Temple and Lehmann bounds for a Coulomb, logarithmic and linear potential for bottom–charm mesons in the s wave

In the continuum in three dimensions, H = −0.4∇² + V(r), in GeV and GeV⁻¹, for a reduced mass of 1.25, with V(r) = −0.25/r + 0.2 ln r + 0.1r. Bound the lowest level E with ℓ = 0, using N-term polynomials in r times r e^(−0.9r) or in r² times r e^(−0.25r²) as reduced radial functions. Errors are relative to the kinetic energy.

Bounds are rounded outwards (lower ones down, upper ones up), and Temple's parameter ρ is rounded down. Errors and the gap come from the printed numbers.

Temple's bound, E ≥ ⟨H⟩ − σ²/(ρ − ⟨H⟩) with σ² = ⟨H²⟩ − ⟨H⟩², follows from (H − E)(H − ρ) ≥ 0. It needs a ρ above ⟨H⟩ and no higher than the rest of this sector's spectrum. Interval arithmetic shows V ≥ 0.8794 − 0.0091875/sinh²(0.35r) − 1.21275 sech²(0.35r). That Pöschl–Teller potential, a constant plus 0.4[α²s(s − 1)/sinh²(αr) − α²b(b + 1) sech²(αr)] with α = 0.35, s = 0.75 and b = 4.5, adds 0.4[−α²(b − s − 2n)²] to that constant for n nodes. It therefore has its second level at 0.8794 + 0.4[−(0.35·1.75)²] ≈ 0.7293, so take ρ = 0.72. For reference, node counting gives 0.316835080 < E < 0.316835081, with a kinetic energy near 0.286. The tables give the N-term Ritz upper bound, that state's variance and Temple bound, and Lehmann's lower bound. Brackets give errors from the middle of the node count's interval.

For u = r e^(−0.9r), Hu/u = 0.47/r − 0.324 + 0.1r + 0.2 ln r. ⟨1/r⟩ = 0.9, ⟨r⟩ = 5/3 ≈ 1.666667 and ⟨ln r⟩ ≈ 0.3349977, so ⟨H⟩ ≈ 0.332666. The square is 0.2209/r² − 0.30456/r + 0.198976 − 0.0648r + 0.01r² + 0.04 ln²(r) + 0.188 ln(r)/r − 0.1296 ln r + 0.04r ln r, so ⟨H²⟩ ≈ 0.3578580 − 0.2741040 + 0.1989760 − 0.1080000 + 0.0370370 + 0.0202863 − 0.0279184 − 0.0434157 + 0.0445554 ≈ 0.205275 and σ² ≈ 0.09461. Temple subtracts 0.09461/0.3873 ≈ 0.2443.
With u normalized and ru added, the matrices of 1, H and H² are S ≈ [[1, 1.66667], [1.66667, 3.7037]], H ≈ [[0.332666, 0.523147], [0.523147, 1.69239]] and G ≈ [[0.205275, −0.000434286], [−0.000434286, 1.25254]]. From the unrounded entries, Ritz's equation is λ² − 1.27511λ + 0.312461 ≈ 0. Lehmann's bound, the best Temple bound in the span, is the root below ρ of det(G − ρH − λ(H − ρS)), here λ² − 6.07124λ + 1.77532 ≈ 0.
N | Ritz | its σ² | its Temple bound | Lehmann
1 | 0.333 (5.7%) | 0.0946 | 0.088 (80%) | 0.088 (80%)
2 | 0.331 (5.0%) | 0.0630 | 0.169 (52%) | 0.3080 (3.1%)
3 | 0.31838 (0.54%) | 0.00385 | 0.3087 (2.8%) | 0.3155 (0.47%)
4 | 0.316900 (0.023%) | 0.000634 | 0.3153 (0.54%) | 0.31654 (0.10%)
6 | 0.316847 (0.0042%) | 0.0000373 | 0.316754 (0.028%) | 0.316785 (0.018%)
8 | 0.31683587 (0.00028%) | 0.0000548 | 0.31669 (0.051%) | 0.316805 (0.011%)
At N = 8 (0.1 s), the Ritz state's innermost 1% of probability carries 95% of σ², and its outermost 1% carries under 1%. The node count's ρ = 0.784 would take Lehmann's bound to 0.316824 (0.0039%).

For u = r e^(−0.25r²), Hu/u = −0.25/r + 0.6 + 0.1r − 0.1r² + 0.2 ln r. ⟨1/r⟩ = √2/√π ≈ 0.7978846, ⟨r⟩ = 2√2/√π ≈ 1.595769, ⟨r²⟩ = 3 and ⟨ln r⟩ ≈ 0.3648186, so ⟨H⟩ ≈ 0.3330695. The square is 0.0625/r² − 0.3/r + 0.31 + 0.17r − 0.11r² − 0.02r³ + 0.01r⁴ + 0.04 ln²(r) − 0.1 ln(r)/r + 0.24 ln r + 0.04r ln r − 0.04r² ln r, so ⟨H²⟩ ≈ 0.06250000 − 0.23936537 + 0.31000000 + 0.27128075 − 0.33000000 − 0.12766153 + 0.15000000 + 0.01467173 − 0.00462500 + 0.08755646 + 0.03561538 − 0.08377823 ≈ 0.1461942 and σ² ≈ 0.0352589. Temple subtracts 0.0352589/0.386931 ≈ 0.09112.
Adding r²u gives S ≈ [[1, 3], [3, 15]], H ≈ [[0.333069, 0.958257], [0.958257, 8.22853]] and G ≈ [[0.146194, 0.354394], [0.354394, 6.3036]]. From the unrounded entries, Ritz's equation is λ² − 1.24584λ + 0.303736 ≈ 0. Lehmann's is λ² − 1.58597λ + 0.329646 ≈ 0.
N | Ritz | its σ² | its Temple bound | Lehmann
1 | 0.3331 (5.7%) | 0.0353 | 0.241 (27%) | 0.241 (27%)
2 | 0.333 (5.7%) | 0.0342 | 0.244 (25%) | 0.246 (25%)
3 | 0.3209 (1.4%) | 0.02274 | 0.263 (19%) | 0.276 (14%)
4 | 0.3205 (1.3%) | 0.0220 | 0.265 (18%) | 0.276 (14%)
6 | 0.3186 (0.62%) | 0.0178 | 0.274 (15%) | 0.285 (11%)
8 | 0.3179 (0.37%) | 0.0154 | 0.279 (13%) | 0.289 (9.7%)
At N = 8 (0.7 s), the Ritz state's innermost 1% of probability carries 79% of σ², and its outermost 1% carries 1%.

With ρ = 0.72, the tables give at best 0.316805 ≤ E ≤ 0.31683587, a gap of 0.011%.